Spectral gap of a quantum graph with 14 vertices and 21 wires

The wires are AB, BC, CF, CI, DG, EL, EM, GK, HI, HJ, IN, JL of length 1; AD, AL, BK, CD, DE, DJ, FG, FH, HK of length 2. The Hamiltonian is −d²/dx², with ψ continuous and outgoing slopes that add up to zero at each vertex, so λ₁ = 0. Bound the gap λ₂. Does deleting a wire raise it or lower it?

Bounds are rounded outwards (lower ones down, upper ones up). Percentages and ratios come from the printed bounds.

Cutting EM or IN disconnects the graph, so rearrangement compares it only with an interval of the same length 30 (Nicaise): λ₂ ≥ π²/900 ≥ 0.0109.

From above, take ψ linear on each wire, with A = 2, B = −1, C = −3, D = 2, E = 9, F = −4, G = −2, H = −3, I = −4, J = 2, K = −3, L = 6, M = 10, N = −5.

wire | ℓ | ∫ψ′² | ∫ψ | ∫ψ²
AB | 1 | 9 | 1/2 | 1
AD | 2 | 0 | 4 | 8
AL | 2 | 8 | 8 | 104/3
BC | 1 | 4 | −2 | 13/3
BK | 2 | 2 | −4 | 26/3
CD | 2 | 25/2 | −1 | 14/3
CF | 1 | 1 | −7/2 | 37/3
CI | 1 | 1 | −7/2 | 37/3
DE | 2 | 49/2 | 11 | 206/3
DG | 1 | 16 | 0 | 4/3
DJ | 2 | 0 | 4 | 8
EL | 1 | 9 | 15/2 | 57
EM | 1 | 1 | 19/2 | 271/3
FG | 2 | 2 | −6 | 56/3
FH | 2 | 1/2 | −7 | 74/3
GK | 1 | 1 | −5/2 | 19/3
HI | 1 | 1 | −7/2 | 37/3
HJ | 1 | 25 | −1/2 | 7/3
HK | 2 | 0 | −6 | 18
IN | 1 | 1 | −9/2 | 61/3
JL | 1 | 16 | 4 | 52/3
all | 30 | 269/2 | 9/2 | 1294/3

With its mean removed, λ₂ ≤ (269/2)/(1294/3 − (9/2)²/30) = 16140/51679 ≤ 0.3124.

On all such functions, ∫ψ′² − 0.3∫ψ² has the diagonal (1.5, 2.1, 3, 2.1, 2.1, 1.5, 2.1, 2.4, 2.7, 2.1, 1.5, 2.1, 0.9, 0.9) and the off-diagonals −1.05 for ℓ = 1 and −0.6 for ℓ = 2. Of its pivots 1.50, 1.37, 2.19, 1.34, 1.83, 0.830, −0.038, 15.6, 10.6, 2.83, 2.77, 1.14, 0.134, 0.114, one is negative, so these functions' gap exceeds 0.3. The rest of a general ψ vanishes at the vertices, adds its energy without a cross term, and costs at least π²/4. By Cauchy–Schwarz, 1/λ₂ ≤ 1/0.3 + 4/π², so λ₂ ≥ 0.2674. Dividing the wires into equal elements, the same two arguments give:

length | nodes | lower | upper | width/upper | time
1 | 23 | 0.2901 | 0.2990 | 3.0% | 3 ms
1/2 | 53 | 0.2913 | 0.2936 | 0.78% | 5 ms
1/4 | 113 | 0.29168 | 0.29223 | 0.19% | 10 ms
1/8 | 233 | 0.29175 | 0.29189 | 0.048% | 50 ms

On a wire of length ℓ, a solution of energy k² is fixed by its end values, which allows an exact count. The number of levels below k² is Σ⌊kℓ/π⌋ plus the number of negative Gaussian pivots of the vertex matrix with diagonal Σ cot kℓ and off-diagonals −1/sin kℓ.

Here every kℓ is below π, so only the pivots count.

k | pivots, A to N | count
0.54016 | 2.74, 2.49, 4.02, 2.30, 3.31, 1.42, −0.802, 6.59, 10.6, 4.85, 4.72, 2.01, 0.196, 0.00015 | 1
0.54017 | 2.74, 2.49, 4.02, 2.30, 3.31, 1.42, −0.803, 6.59, 10.6, 4.85, 4.72, 2.01, 0.196, −0.00022 | 2

The count alone gives 0.291772 ≤ λ₂ ≤ 0.291784, and its lower bound is 27 times the first one.

Deleting a wire removes both a connection and some length. The same count is repeated for each wire that lies on a loop.

deleted | trial ψ at its vertices | new λ₂ ≥ | new λ₂ ≤ | change of midpoint
DE | 2, 9 | 0.24265 | 0.24266 | −17%
CD | −3, 2 | 0.25610 | 0.25611 | −12%
HJ | −3, 2 | 0.17557 | 0.17558 | −40%
AL | 2, 6 | 0.26972 | 0.26973 | −7.6%
DG | 2, −2 | 0.21046 | 0.21047 | −28%
JL | 2, 6 | 0.20398 | 0.20399 | −30%
AB | 2, −1 | 0.20821 | 0.20822 | −29%
EL | 9, 6 | 0.22299 | 0.22300 | −24%
BC | −1, −3 | 0.25700 | 0.25701 | −12%
BK | −1, −3 | 0.29073 | 0.29074 | −0.36%
FG | −4, −2 | 0.29135 | 0.29136 | −0.14%
CF | −3, −4 | 0.28906 | 0.28907 | −0.93%
CI | −3, −4 | 0.27970 | 0.27971 | −4.1%
FH | −4, −3 | 0.30568 | 0.30569 | +4.8%
GK | −2, −3 | 0.27772 | 0.27773 | −4.8%
HI | −3, −4 | 0.27720 | 0.27721 | −5.0%
AD | 2, 2 | 0.29668 | 0.29669 | +1.7%
DJ | 2, 2 | 0.29651 | 0.29652 | +1.6%
HK | −3, −3 | 0.30402 | 0.30403 | +4.2%

Among these, the largest rise is 4.8%, for FH, and the largest fall is 40%, for HJ.